Temple's bound for an excited level of H₇⁶⁺ as a piece of the simple cubic lattice

Nuclei 1–7, each of charge 1, are fixed at (0,0,1), (0,1,0), (0,1,1), (1,0,0), (1,0,1), (1,1,1) and (1,1,2), in units of 4. An electron in ℝ³, at distances r₁, …, r₇ from them, has H = −½Δ − 1/r₁ − … − 1/r₇ in atomic units. We enclose the lowest level E that transforms like x−y under Cs, about the centroid, from a trial function's mean ⟨H⟩ and variance σ².

Bounds are rounded outwards (lower ones down, upper ones up), and gaps come from the printed numbers. Each basis's ⟨H⟩ and Eckart's numerator are rounded up, and ρ and Eckart's denominator down.

The point group Cs makes the sites within {2,4} and {3,5} equivalent. The distances, which the sums use unrounded, are
site | to 1 | to 2 | to 3 | to 4 | to 5 | to 6 | to 7 | others' charge/distance, summed
1 | 0 | 5.66 | 4 | 5.66 | 4 | 5.66 | 6.93 | 1.17
2 | 5.66 | 0 | 4 | 5.66 | 6.93 | 5.66 | 8.94 | 1.04
3 | 4 | 4 | 0 | 6.93 | 5.66 | 4 | 5.66 | 1.25
6 | 5.66 | 5.66 | 4 | 5.66 | 4 | 0 | 4 | 1.28
7 | 6.93 | 8.94 | 5.66 | 8.94 | 5.66 | 4 | 0 | 0.971

All trial functions below have E's symmetry. If ρ is at most the next level of that symmetry, then ⟨(H−E)(H−ρ)⟩ ≥ 0, so E ≥ ⟨H⟩ − σ²/(ρ − ⟨H⟩) once ⟨H⟩ < ρ. Birman–Schwinger with N Sturmian shells on each of the 7 sites and a bounded tail certifies these floors under the first three such levels:
N | lowest | second | third | time
2 | −4.51 | −4.50 | −3.14 | 20 ms
4 | −2.44 | −2.43 | −1.65 | 30 ms
6 | −1.91 | −1.80 | −1.32 | 80 ms
8 | −1.81 | −1.62 | −1.29 | 0.4 s
10 | −1.780 | −1.569 | −1.277 | 2.3 s
So take ρ = −1.57.

As a first trial function u, add up
e^(−0.5rᵢ²) + e^(−3rᵢ²) for i = 2, and its negative for i = 4;
2e^(−0.1rᵢ²) + 10e^(−0.5rᵢ²) + 7e^(−3rᵢ²) for i = 3, and its negative for i = 5.
With T = −½Δ and V = T − H, normalized u has ⟨T⟩ = 0.600, ⟨V⟩ = 2.317, ‖Tu‖² = 1.127, 2⟨Tu,Vu⟩ = 4.282 and ⟨V²⟩ = 6.404. So ⟨H⟩ is in [−1.717, −1.716] and σ² = ‖Hu‖² − ⟨H⟩² ≈ 1.127 − 4.282 + 6.404 − 2.946, from unrounded integrals, is at most 0.303, which gives E ≥ −1.717 − 0.303/0.146 ≥ −3.80.

Now give each site Gaussians with exponents 0.01×2.5ʲ, j = 0–32 for s, 0–16 for p, 0–7 for d and 2–5 for f, and keep their combinations of that symmetry; the interval integrals take 24 s. Temple uses the Ritz vector, and Lehmann's bound is Temple's maximized over the basis, which grows in j or in angular momentum, whichever gives the smaller σ². The split is the percentage of σ² within 0.12 of a site, from 0.12 to 1.2, and beyond 1.2 (uncertified).
basis | size | ⟨H⟩ | σ² ≤ | split | Temple | Lehmann | its gap/(−E)
s, j≤4 | 10 | −1.684 | 0.308 | 37/51/12 | −4.39 | −4.10 | 137%
s, j≤7 | 16 | −1.732 | 0.214 | 80/13/7 | −3.06 | −2.83 | 62%
s, j≤11 | 24 | −1.733 | 0.0566 | 68/6/26 | −2.09 | −2.07 | 19%
s, j≤16 | 34 | −1.733 | 0.0223 | 19/15/66 | −1.87 | −1.87 | 7.8%
sp, j≤16 | 187 | −1.7576 | 0.00511 | 74/4/22 | −1.785 | −1.784 | 1.5%
sp, j≤21 | 197 | −1.75760 | 0.00175 | 23/11/66 | −1.7670 | −1.7658 | 0.47%
spd, j≤21 | 325 | −1.75832 | 0.000513 | 75/4/21 | −1.7611 | −1.7609 | 0.15%
spd, j≤26 | 335 | −1.758329 | 0.000171 | 25/13/62 | −1.75924 | −1.75911 | 0.044%
spdf, j≤26 | 427 | −1.758366 | 5.42×10⁻⁵ | 73/7/20 | −1.75866 | −1.75863 | 0.015%
spdf, j≤32 | 439 | −1.7583665 | 1.86×10⁻⁵ | 20/20/60 | −1.758466 | −1.758443 | 0.0044%
In the last row Temple's bound is 1.86×10⁻⁵/0.188 ≈ 9.9×10⁻⁵ under ⟨H⟩, and beats the Sturmian floor −1.780.

Raising the top exponent from 6.1 to 238 divides σ² by 3.8 and lifts Temple's bound by 0.97, while the unrounded ⟨H⟩ moves by 0.001. A missing cusp costs variance in proportion to (charge × ψ)² at the site. The best ψ has |ψ| < 0.0001 at {1}, |ψ| = 0.072 at {2,4}, |ψ| = 0.39 at {3,5}, |ψ| < 0.0001 at {6} and |ψ| < 0.0001 at {7}, which, counting every site, predicts shares of <1%, 3%, 97%, <1% and <1%; within 0.12 of the sites, the row s, j≤7 has <1%, 3%, 97%, <1% and <1%.

Leaving out some of the 439 functions moves the two unrounded bounds as follows:
left out | ⟨H⟩ rises by | Lehmann falls by
j>11 | 5.7×10⁻⁶ | 0.17
exponents up to 0.025 | 7.4×10⁻⁸ | 1.1×10⁻⁶
p | 0.0017 | 0.019
d | 0.00035 | 0.0030
f | 3.7×10⁻⁵ | 0.00047
those on {1} | 7.5×10⁻⁵ | 0.00099
those on {2,4} | 0.0025 | 0.0026
those on {3,5} | 0.092 | 0.77
those on {6} | 0.00012 | 0.0015
those on {7} | 2.3×10⁻⁶ | 2.2×10⁻⁵

The second level's floor from N = 6, −1.80, is under E itself and can't serve as ρ. With ρ = −1.62 from N = 8, Temple's last gap would be 0.00013 in place of 9.9×10⁻⁵. Lehmann's method with two levels under ρ = −1.28 gives E ≥ −1.758397. Its floor for the second level of this symmetry, with the second Ritz value, puts that level in [−1.529203, −1.529151], which is [0.229163, 0.229246] above E. By Eckart's inequality, at most (⟨H⟩ − E)/(ρ − E) ≤ 3.1×10⁻⁵/0.188 ≤ 0.00017 of the last Ritz vector's squared norm lies outside the true state. Altogether −1.758397 ≤ E ≤ −1.7583665.